Local energies for hard-core bosons on a graph of five sites and five bonds

The bonds ⟨ij⟩ are 1–2, 1–3, 2–3, 3–4, 4–5. N bosons, at most one to a site, have H = Σ [V nᵢnⱼ − t(bᵢ†bⱼ + bⱼ†bᵢ)]. Enclose the lowest eigenvalue E₀ for
  (a) N = 2; t = 1 on 3–4, 2 on 1–2, 4–5 and 3 elsewhere; V = −4 on 1–3, 2–3 and 4 elsewhere
  (b) N = 2; t = 3 on 1–2, 4–5 and 1 elsewhere; V = 3 on 1–2, −4 on 1–3, 2–3 and 8 elsewhere
  (c) N = 2; t = 1; V = −4

Bounds are rounded outwards (lower ones down, upper ones up). Percentages come from the rounded numbers as printed.

(a) No off-diagonal element is positive, so by Perron–Frobenius some ground state is nonnegative and has every symmetry. Up to the site permutation (1 2), the amplitudes (with their weights) are ψ₁ on 11000 (1), ψ₂ on 10100 (2), ψ₃ on 10010 (2), ψ₄ on 10001 (2), ψ₅ on 00110 (1), ψ₆ on 00101 (1), ψ₇ on 00011 (1). The weight w counts the configurations that share an amplitude. H is symmetric for the squared norm Σ wψ², and ⟨H⟩ = Σ wψ(Hψ)/Σ wψ². On the amplitudes, H acts as
  (Hψ)₁ = 4ψ₁ − 6ψ₂
  (Hψ)₂ = −3ψ₁ − 6ψ₂ − ψ₃
  (Hψ)₃ = −ψ₂ − 2ψ₃ − 2ψ₄ − 3ψ₅
  (Hψ)₄ = −2ψ₃ − 2ψ₄ − 3ψ₆
  (Hψ)₅ = −6ψ₃ + 4ψ₅ − 2ψ₆
  (Hψ)₆ = −6ψ₄ − 2ψ₅ − ψ₇
  (Hψ)₇ = −ψ₆ + 4ψ₇
The row sums are −2, −10, −8, −7, −4, −9, 3, so E₀ ≥ −10 (Gershgorin).

For any positive ψ, the lowest level is a weighted average of the entry-by-entry ratios Hψ/ψ, as the overlap of ψ with that nonnegative ground state shows. So the least ratio is a lower bound (Barta), while ⟨H⟩ is an upper bound. ψ = (3, 6, 3, 3, 2, 3, 1) gives Hψ = (−24, −48, −24, −21, −16, −23, 1), with ratios of about −8, −8, −8, −7, −8, −7.67, 1. The least gives E₀ ≥ −8, and ⟨H⟩ = (−72 − 576 − 144 − 126 − 32 − 69 + 1)/(9 + 72 + 18 + 18 + 4 + 9 + 1) = −1018/131 ≤ −7.7709.

ψ = (39, 77, 29, 20, 18, 20, 2) gives Hψ = (−306, −608, −229, −158, −142, −158, −12), with ratios of about −7.85, −7.90, −7.90, −7.9, −7.89, −7.9, −6. The least gives E₀ ≥ −79/10 = −7.9, and ⟨H⟩ = (−11934 − 93632 − 13282 − 6320 − 2556 − 3160 − 24)/(1521 + 11858 + 1682 + 800 + 324 + 400 + 4) ≤ −7.8912.

Hence −7.9 ≤ E₀ ≤ −7.8912, a gap of 0.23% of the trial energy's depth below the best unsymmetrized configuration (at −4). Numerically (uncertified) E₀ ≈ −7.89134, so the lower bound has 98% of the slack.

(b) Now
  (Hψ)₁ = 3ψ₁ − 2ψ₂
  (Hψ)₂ = −ψ₁ − 7ψ₂ − ψ₃
  (Hψ)₃ = −ψ₂ − 3ψ₃ − 3ψ₄ − ψ₅
  (Hψ)₄ = −3ψ₃ − 3ψ₄ − ψ₆
  (Hψ)₅ = −2ψ₃ + 8ψ₅ − 3ψ₆
  (Hψ)₆ = −2ψ₄ − 3ψ₅ − ψ₇
  (Hψ)₇ = −ψ₆ + 8ψ₇
The row sums are 1, −9, −8, −7, 3, −6, 7, so E₀ ≥ −9.

ψ = (1, 3, 2, 2, 1, 1, 1) gives Hψ = (−3, −24, −16, −13, 1, −8, 7), with ratios −3, −8, −8, −6.5, 1, −8, 7. The least gives E₀ ≥ −8, and ⟨H⟩ = (−3 − 144 − 64 − 52 + 1 − 8 + 7)/(1 + 18 + 8 + 8 + 1 + 1 + 1) = −263/38 ≤ −6.9210.

ψ = (4, 19, 9, 7, 2, 3, 1) gives Hψ = (−26, −146, −69, −51, −11, −21, 5), with ratios of about −6.5, −7.68, −7.67, −7.29, −5.5, −7, 5. The least gives E₀ ≥ −146/19 ≥ −7.6843, and ⟨H⟩ = (−104 − 5548 − 1242 − 714 − 22 − 63 + 5)/(16 + 722 + 162 + 98 + 4 + 9 + 1) = −1922/253 ≤ −7.5968.

ψ = (14, 73, 32, 23, 6, 9, 1) gives Hψ = (−104, −557, −244, −174, −43, −65, −1), with ratios of about −7.43, −7.63, −7.625, −7.57, −7.17, −7.22, −1. The least gives E₀ ≥ −557/73 ≥ −7.6302, and ⟨H⟩ = (−1456 − 81322 − 15616 − 8004 − 258 − 585 − 1)/(196 + 10658 + 2048 + 1058 + 36 + 81 + 1) ≤ −7.6177.

Hence −7.6302 ≤ E₀ ≤ −7.6177, a gap of 0.35% of the trial energy's depth below the best unsymmetrized configuration (at −4). Numerically E₀ ≈ −7.6184, so the lower bound has 94% of the slack.

(c) Now
  (Hψ)₁ = −4ψ₁ − 2ψ₂
  (Hψ)₂ = −ψ₁ − 5ψ₂ − ψ₃
  (Hψ)₃ = −ψ₂ − ψ₃ − ψ₄ − ψ₅
  (Hψ)₄ = −ψ₃ − ψ₄ − ψ₆
  (Hψ)₅ = −2ψ₃ − 4ψ₅ − ψ₆
  (Hψ)₆ = −2ψ₄ − ψ₅ − ψ₇
  (Hψ)₇ = −ψ₆ − 4ψ₇
The row sums are −6, −7, −4, −3, −7, −4, −5, so E₀ ≥ −7.

ψ = (6, 6, 2, 1, 3, 1, 1) gives Hψ = (−36, −38, −12, −4, −17, −6, −5), with ratios of about −6, −6.33, −6, −4, −5.67, −6, −5. The least gives E₀ ≥ −19/3 ≥ −6.3334, and ⟨H⟩ = (−216 − 456 − 48 − 8 − 51 − 6 − 5)/(36 + 72 + 8 + 2 + 9 + 1 + 1) = −790/129 ≤ −6.1240.

ψ = (9, 10, 3, 1, 4, 2, 1) gives Hψ = (−56, −62, −18, −6, −24, −7, −6), with ratios of about −6.22, −6.2, −6, −6, −6, −3.5, −6. The least gives E₀ ≥ −56/9 ≥ −6.2223, and ⟨H⟩ = (−504 − 1240 − 108 − 12 − 96 − 14 − 6)/(81 + 200 + 18 + 2 + 16 + 4 + 1) = −990/161 ≤ −6.1490.

ψ = (66, 72, 19, 5, 21, 6, 3) gives Hψ = (−408, −445, −117, −30, −128, −34, −18), with ratios of about −6.18, −6.18, −6.16, −6, −6.10, −5.67, −6. The least gives E₀ ≥ −68/11 ≥ −6.1819, and ⟨H⟩ = (−26928 − 64080 − 4446 − 300 − 2688 − 204 − 54)/(4356 + 10368 + 722 + 50 + 441 + 36 + 9) ≤ −6.1756.

Hence −6.1819 ≤ E₀ ≤ −6.1756, a gap of 0.29% of the trial energy's depth below the best unsymmetrized configuration (at −4). Numerically E₀ ≈ −6.17618, so the lower bound has 91% of the slack.